A local energy with a node for a sextic potential in two dimensions

(a) A particle in two dimensions has H = −∇² + V with V = 4r⁶ − r⁴/4 + 4r² (ħ²/2m = 1). E₀ < E₁ < … are its levels among radial states. Bound the excited level E₁.
(b) As in (a), with V = 4r⁶ − r⁴/2 + 4r².
(c) As in (a), with V = 4r⁶ − 9r⁴ + 4r².

Bounds are rounded outwards (lower ones down, upper ones up). Gaps and percentages come from the rounded numbers as printed.

(a) Here ∇²ψ = ψ″ + ψ′/r, with weight r.

Let ξ = P exp(−∫W dr) have one node. States that vanish at ξ's node form a subspace of codimension one, on which Barta's argument works on each side, so E₁ ≥ inf U with U = Hξ/ξ = V + div W − W² + (2WP′ − ∇²P)/P and div W = W′ + W/r. W is chosen to cancel the pole, and primes mean d/dr.

Take P = r² − 1/4 and W = 4r. Then
  2WP′ − ∇²P = 16r² − 4 = 16(r² − 1/4)
  V + div W − W² = 4r⁶ − r⁴/4 − 12r² + 8
  U = 4r⁶ − r⁴/4 − 12r² + 24
  U − 47/3 = 4r⁶ − r⁴/4 − 12r² + 25/3 = (r² − 1)²(4r² + 7) + (3/4)(r² − 4/3)² ≥ 0
so E₁ ≥ 47/3 > 15.66.

Upper bound. The eigenvalues of H on any two-dimensional subspace, its Ritz values, lie above E₀ and E₁ in turn. Take φ = e^(−2r²) and the orthogonal χ = (r² − 1/4)φ. Matrix elements are taken as (g, Hh) = ∫(g′h′ + Vgh). Averaging over the normalized φ², ⟨rⁿ⁺²⟩/⟨rⁿ⟩ = (n + 2)/8, so ⟨r²⟩ = 1/4, ⟨r⁴⟩ = 1/8, ⟨r⁶⟩ = 3/32, ⟨r⁸⟩ = 3/32 and ⟨r¹⁰⟩ = 15/128. Then
  (φ, Hφ) = ⟨4r⁶ − r⁴/4 + 20r²⟩ = 3/8 − 1/32 + 5 = 171/32
  (φ, Hχ) = ⟨4r⁸ − 5r⁶/4 + 321r⁴/16 − 13r²⟩ = 3/8 − 15/128 + 321/128 − 13/4 = −31/64
  (χ, Hχ) = ⟨4r¹⁰ − 9r⁸/4 + 163r⁶/8 − 1665r⁴/64 + 37r²/4⟩ = 15/32 − 27/128 + 489/256 − 1665/512 + 37/16 = 629/512
  ‖χ‖² = ⟨r⁴ − r²/2 + 1/16⟩ = 1/8 − 1/8 + 1/16 = 1/16
The Ritz values solve (E − 171/32)(E − 629/32) = 961/256, so E₀ ≤ 25/2 − √((229/32)² + 961/256) = 25/2 − √56285/32 < 5.09 and E₁ ≤ 25/2 + √((229/32)² + 961/256) = 25/2 + √56285/32 < 19.92.

So 15.66 ≤ E₁ ≤ 19.92, a gap of 30% of the spacing E₁ − E₀ (14.4). Numerically (uncertified) E₁ ≈ 19.426. On the same scale the lower bound misses it by 26%, and the upper by 3.4%.

(b) Take P = r² − 1/4 and W = 4r. Then
  2WP′ − ∇²P = 16r² − 4 = 16(r² − 1/4)
  V + div W − W² = 4r⁶ − r⁴/2 − 12r² + 8
  U = 4r⁶ − r⁴/2 − 12r² + 24
  U − 123/8 = 4r⁶ − r⁴/2 − 12r² + 69/8 = (r² − 1)²(4r² + 11/2) + 2(r² − 5/4)² ≥ 0
so E₁ ≥ 123/8 > 15.37.

Upper bound. Take φ = e^(−2r²) and the orthogonal χ = (r² − 1/4)φ. Averaging over the normalized φ², ⟨rⁿ⁺²⟩/⟨rⁿ⟩ = (n + 2)/8, so ⟨r²⟩ = 1/4, ⟨r⁴⟩ = 1/8, ⟨r⁶⟩ = 3/32, ⟨r⁸⟩ = 3/32 and ⟨r¹⁰⟩ = 15/128. Then
  (φ, Hφ) = ⟨4r⁶ − r⁴/2 + 20r²⟩ = 3/8 − 1/16 + 5 = 85/16
  (φ, Hχ) = ⟨4r⁸ − 3r⁶/2 + 161r⁴/8 − 13r²⟩ = 3/8 − 9/64 + 161/64 − 13/4 = −1/2
  (χ, Hχ) = ⟨4r¹⁰ − 5r⁸/2 + 41r⁶/2 − 833r⁴/32 + 37r²/4⟩ = 15/32 − 15/64 + 123/64 − 833/256 + 37/16 = 311/256
  ‖χ‖² = ⟨r⁴ − r²/2 + 1/16⟩ = 1/8 − 1/8 + 1/16 = 1/16
The Ritz values solve (E − 85/16)(E − 311/16) = 4, so E₀ ≤ 99/8 − √((113/16)² + 4) = 99/8 − √13793/16 < 5.04 and E₁ ≤ 99/8 + √((113/16)² + 4) = 99/8 + √13793/16 < 19.72.

So 15.37 ≤ E₁ ≤ 19.72, a gap of 30% of the spacing E₁ − E₀ (14.3). Numerically (uncertified) E₁ ≈ 19.243. On the same scale the lower bound misses it by 27%, and the upper by 3.3%.

(c) Take P = r² − 1/2 and W = 2r. Then
  2WP′ − ∇²P = 8r² − 4 = 8(r² − 1/2)
  V + div W − W² = 4r⁶ − 9r⁴ + 4
  U = 4r⁶ − 9r⁴ + 12
  U − 21/4 = 4r⁶ − 9r⁴ + 27/4 = (r² − 3/2)²(4r² + 3) ≥ 0
so E₁ ≥ 21/4 = 5.25.

Take P = r² − 3/5 and W = 4r³/5 + 89r/75. Then
  2WP′ − ∇²P = 16r⁴/5 + 356r²/75 − 4 = (16r²/5 + 20/3)(r² − 3/5)
  V + div W − W² = 84r⁶/25 − 4087r⁴/375 + 32579r²/5625 + 178/75
  U = 84r⁶/25 − 4087r⁴/375 + 50579r²/5625 + 226/25
  U − 226/25 = 84r⁶/25 − 4087r⁴/375 + 50579r²/5625 = (84/25)r²(r² − 4087/2520)² + 11639r²/75600 ≥ 0
so E₁ ≥ 226/25 = 9.04.

Upper bound. Take φ = e^(−3r²/2) and the orthogonal χ = (r² − 1/3)φ. Averaging over the normalized φ², ⟨rⁿ⁺²⟩/⟨rⁿ⟩ = (n + 2)/6, so ⟨r²⟩ = 1/3, ⟨r⁴⟩ = 2/9, ⟨r⁶⟩ = 2/9, ⟨r⁸⟩ = 8/27 and ⟨r¹⁰⟩ = 40/81. Then
  (φ, Hφ) = ⟨4r⁶ − 9r⁴ + 13r²⟩ = 8/9 − 2 + 13/3 = 29/9
  (φ, Hχ) = ⟨4r⁸ − 31r⁶/3 + 16r⁴ − 31r²/3⟩ = 32/27 − 62/27 + 32/9 − 31/9 = −1
  (χ, Hχ) = ⟨4r¹⁰ − 35r⁸/3 + 175r⁶/9 − 65r⁴/3 + 85r²/9⟩ = 160/81 − 280/81 + 350/81 − 130/27 + 85/27 = 95/81
  ‖χ‖² = ⟨r⁴ − 2r²/3 + 1/9⟩ = 2/9 − 2/9 + 1/9 = 1/9
The Ritz values solve (E − 29/9)(E − 95/9) = 9, so E₀ ≤ 62/9 − √((11/3)² + 9) = 62/9 − √202/3 < 2.16 and E₁ ≤ 62/9 + √((11/3)² + 9) = 62/9 + √202/3 < 11.63.

So 9.04 ≤ E₁ ≤ 11.63, a gap of 31% of the spacing E₁ − E₀ (8.49). Numerically (uncertified) E₁ ≈ 10.459. On the same scale the lower bounds 5.25 and 9.04 miss it by 61% and 17%, and the upper by 14%.